Bounds on the charge gap of a C₁₂H₁₀ hydrocarbon with two pentagons in the Hubbard model

The molecule is C₁₂H₁₀, with the SMILES C=C1C=C2C(=C)C(=C)C(=C)C2=C1. Its 12 carbons, numbered in that order, have one π orbital each, and the 13 bonds are 1–2–3–4–5–6, 7–8, 9–10, 11–12, 2–12, 4–11, 5–7, 7–9 and 9–11. The Hamiltonian is H = −t Σ hᵢⱼ + U Σ nᵢ↑nᵢ↓, where hᵢⱼ = Σσ (c†ᵢσ cⱼσ + h.c.) hops along a bond. Here t = 1 and U = 2, so energies are in units of t.

E(N) is the lowest energy of this finite lattice model with N π electrons and any spin. We bound Δ = E(13) + E(11) − 2E(12), the model's ionization energy less its electron affinity.

Bounds are rounded outwards (lower ones down, upper ones up). Differences and percentages come from the printed numbers.

The Hückel levels are −2.5060, −1.8194, −1.3557, −1, −0.4773, −0.4330, 0.2186, 0.6023, 0.7376, 1.7963, 2.0953 and 2.1412, so 12 free electrons close a shell below a gap of 0.6516. Atom by atom, the frontier orbitals are (0.27, 0.12, −0.11, −0.17, 0.20, 0.47, −0.22, −0.50, 0.20, 0.47, −0.17, −0.11) at −0.4330 and (0.70, −0.15, −0.33, 0.23, 0.06, −0.27, 0.03, −0.12, 0.06, −0.27, 0.23, −0.33) at 0.2186.

energy | N = 11 | N = 12 | N = 13 | second difference
free electrons | −14.7498 | −15.1828 | −14.9642 | 0.6516
least interaction energy | 0 | 0 | 2 | 2
best determinant found (upper bounds) | −9.847 | −9.246 | −8.159 | 0.486
Lanczos vector (upper bounds) | −10.627 | −10.149 | −8.934 | 0.737

The Lanczos vectors have spins 1/2, 0 and 1/2. To prove Δ > 0, lower bounds on E(11) and E(13) must add up to more than 2×(−10.149) = −20.298. For each N we minimize ⟨H⟩ over moments for which ⟨A†B⟩ is a positive semidefinite matrix and ⟨A†(Σnᵢ − N)⟩ = 0, averaging over the symmetry (3↔12, 4↔11, 5↔9, 6↔10), and verify the dual solution in interval arithmetic. For N = 11 and 13 every multiplet has a member with total Sᶻ = ½, so that is fixed too. Rung 0 draws A and B from 1, cᵢσ, nᵢ, nᵢ↑nᵢ↓, cᵢ↑cᵢ↓ and the spins Sᵢ, and each later rung adds a family, all together with adjoints, spin-rotated images and i ↔ j.

rung | added | most moments | seconds | E(11) ≥ | E(12) ≥ | E(13) ≥ | Δ ≥ | Δ ≤
0 | – | 506 | 1.4 | −14.737 | −15.074 | −12.965 | −7.404 | 10.587
1 | nᵢ↓cᵢ↑ on the 12 atoms | 726 | 2.0 | −11.382 | −10.775 | −9.519 | −0.603 | 1.989
2 | Sᶻᵢcⱼ↑ + S⁻ᵢcⱼ↓ on the 13 bonds | 1599 | 13 | −11.016 | −10.414 | −9.188 | 0.094 | 1.267
3 | Sᶻᵢcₖ↑ + S⁻ᵢcₖ↓ on the 20 pairs i, k two bonds apart | 4079 | 108 | −10.897 | −10.285 | −9.084 | 0.317 | 1.009

Rung 2 is the first to prove Δ > 0. By the last, 12 electrons are favoured over both 11 and 13 for every chemical potential between −10.149 + 10.897 = 0.748 and −9.084 + 10.149 = 1.065. The last brackets on the three energies are 0.270, 0.136 and 0.150 wide, which makes that on Δ 0.692 wide, or 94% of the trial states' |Δ|.

Rung 2 gives these bounds when it is told less about the sector.

rung 2 with | E(11) ≥ | E(12) ≥ | E(13) ≥ | Δ ≥ | Δ ≤
no condition on Sᶻ | −11.043 | −10.414 | −9.232 | 0.023 | 1.267
only ⟨Σnᵢ⟩ = N | −11.043 | −10.414 | −9.232 | 0.023 | 1.267

These are some of the last rung's uncertified moments, with the symmetry-averaged trial states' in brackets.

moment | N = 11 | N = 12 | N = 13
⟨n₁⟩ | 0.850 (0.838) | 0.915 (0.893) | 1.085 (1.093)
⟨n₂⟩ | 0.945 (0.952) | 0.987 (0.983) | 1.099 (1.117)
⟨n₃⟩ | 0.905 (0.835) | 1.035 (1.043) | 1.139 (1.153)
⟨n₄⟩ | 0.945 (0.915) | 1.026 (1.023) | 1.127 (1.147)
⟨n₅⟩ | 0.933 (0.955) | 0.999 (1.001) | 1.042 (1.027)
⟨n₆⟩ | 0.894 (0.918) | 0.994 (0.997) | 1.066 (1.055)
⟨n₇⟩ | 0.948 (0.995) | 1.002 (1.004) | 1.029 (1.012)
Σ⟨nᵢ↑nᵢ↓⟩ | 1.450 (1.601) | 1.918 (2.014) | 2.485 (2.595)

For other values of U rung 2 gives:

U | E(11) | E(12) | E(13) | Δ ≥ | trial Δ | Δ ≤
1 | [−12.616, −12.438] | [−12.498, −12.410] | [−11.817, −11.731] | 0.387 | 0.651 | 0.827
4 | [−8.873, −8.127] | [−7.531, −6.990] | [−5.002, −4.415] | 0.105 | 1.438 | 2.520
8 | [−6.756, −5.722] | [−4.556, −4.001] | [1.186, 2.079] | 2.432 | 4.359 | 5.469
16 | [−5.214, −4.138] | [−2.415, −2.082] | [10.779, 11.752] | 9.729 | 11.778 | 12.444